The occupation of 10bu in 1,2-dichloroethane from density matrices under an energy cap

1,2-Dichloroethane, C₂H₄Cl₂, has the SMILES ClCCCl, whose order numbers its heavy atoms. The conformer taken has these (x, y, z) in Å and their images under x → −x and (y, z) → (−y, −z): Cl1 (0, 0.15, 2.15), C2 (0, −0.56, 0.51), H on C2 (0.89, −1.19, 0.41). Ĥ is the Coulomb Hamiltonian of 8 electrons (42 more are frozen) in 8 orbitals: 9bu² 3bg² 3au² 10ag² of Hartree–Fock (RHF) in cc-pVDZ, and the span of their 4 most occupied MP2 natural virtuals. Its rounded integrals define a finite-basis problem, not the continuum one. Energies are in mEh, with totals counted from E(RHF) = −997.079 Eh. The Fock levels are 9bu −460, 3bg −448, 3au −444, 10ag −439, 10bu 964, 11ag 968, 4bg 970 and 4au 983. Percentages are uncertified weights of vectors in excitations i → a of the RHF determinant (only the largest are listed).

ψ is the lowest of 468 ¹Ag states (in C₂h), and A is the occupation of 10bu, the number of electrons in that orbital. Operators are projected on these states. Enclose ⟨A⟩ in ψ by semidefinite programs over the 316 elements of the one- and two-electron density matrices, given the electron number N, the spin S and an upper bound U on the energy. Bounds are rounded outwards. Widths are taken from the printed bounds; other table entries, intermediate steps and diagnostics use unrounded values.

The one-electron matrix of A has the rounded eigenvalues 0 (×7), 1. Filling the unrounded ones from either end with 4 pairs gives A₋ = 0 ≤ A ≤ A₊ = 2. Every state has ⟨O†O⟩ ≥ 0 for O ~ aa (D), a†a† (Q) and a†a (G), and ⟨O†O + OO†⟩ ≥ 0 for aaa (T1) and a†aa (T2). For O ~ a†a that keep its spin and spatial symmetry, the eigenstate ψ also obeys 4 Brillouin equations ⟨[Ĥ, O]⟩ = 0 (B) and, being the lowest, stability, ⟨[O†, [Ĥ, O]]⟩ ≥ 0 (St). So ⟨A⟩ lies between the extremes of A over all density matrices that pass these tests and have ⟨Ĥ⟩ ≤ U; no gap is needed. With U = −40.58, from full CI, verified dual solutions give these intervals, whose widths are in units of 0.00862, the distance from RHF's 0 to the uncertified true 0.00862:
conditions | largest block | seconds | energy ≥ | ⟨A⟩ | width
D and occupations ≤ 2 | 12 | 0.15 | −3227 | [A₋, A₊] | 230
DQ | 12 | 0.25 | −133 | [A₋, 0.51] | 59
DQG | 16 | 0.54 | −40.98 | [0.0061, 0.0121] | 0.70
DQG + B | 16 | 0.52 | −40.98 | [0.0061, 0.0121] | 0.70
DQG + T1 + T2 | 128 | 19 | −40.597 | [0.0080, 0.0092] | 0.14
DQG + T1 + T2 + B | 128 | 19 | −40.597 | [0.0080, 0.0092] | 0.14

B removes under 3% of the DQG width. It cannot raise the energy bound, since the relaxed set is closed under orbital rotations. T1 and T2 take the distance from that bound to U from 0.4 to 0.017, for which a square-root law predicts a width of 0.006×√(0.017/0.4) ≈ 0.0012; it is 0.0012. Keeping occupations between 0 and 2, DQG + B gives [0.003, 0.021] without D, [0.003, 0.020] without Q and [A₋, 0.51] without G.

On states of this N and S, with the squares O†O sorted by O's spin, the DQG certificates read, with rounded multipliers, A − 0.0061 ⪰ 0.00298(U − Ĥ) + squares, whose mean in ψ includes 69% from singlet G, 12% from singlet D and 9.3% from singlet Q; and 0.0121 − A ⪰ 0.00449(U − Ĥ) + squares, whose mean in ψ includes 69% from singlet G, 12% from singlet Q and 9.6% from triplet G. DQG's extreme one-electron density matrices (uncertified) differ most in:
element | of A | at the minimum | in ψ | at the maximum
10bu | 1 | 0.006 | 0.009 | 0.012
9bu | 0 | 1.992 | 1.991 | 1.990
10ag | 0 | 1.992 | 1.992 | 1.990
3au | 0 | 1.992 | 1.991 | 1.990
The minimum has a violated doublet T2 condition, led by a†(9bu) a(4au) a(9bu). The maximum has a violated doublet T2 condition, led by a†(9bu) a(11ag) a(3au).

Looser caps give these intervals, beside the extremes over genuine states under the same cap:
cap U | all ¹Ag states (uncertified) | DQG | DQG + B | DQG + B + St
none | – | [A₋, A₊] | [A₋, A₊] | [A₋, A₊]
0 (RHF) | [0.000, 0.066] | [A₋, 0.070] | [A₋, 0.070] | [A₋, 0.070]
−40.0 (CISD) | [0.0056, 0.0124] | [0.0049, 0.0142] | [0.0049, 0.0142] | [0.0049, 0.0142]
−40.58 (full CI) | [0.00824, 0.00901] | [0.0061, 0.0121] | [0.0061, 0.0121] | [0.0061, 0.0121]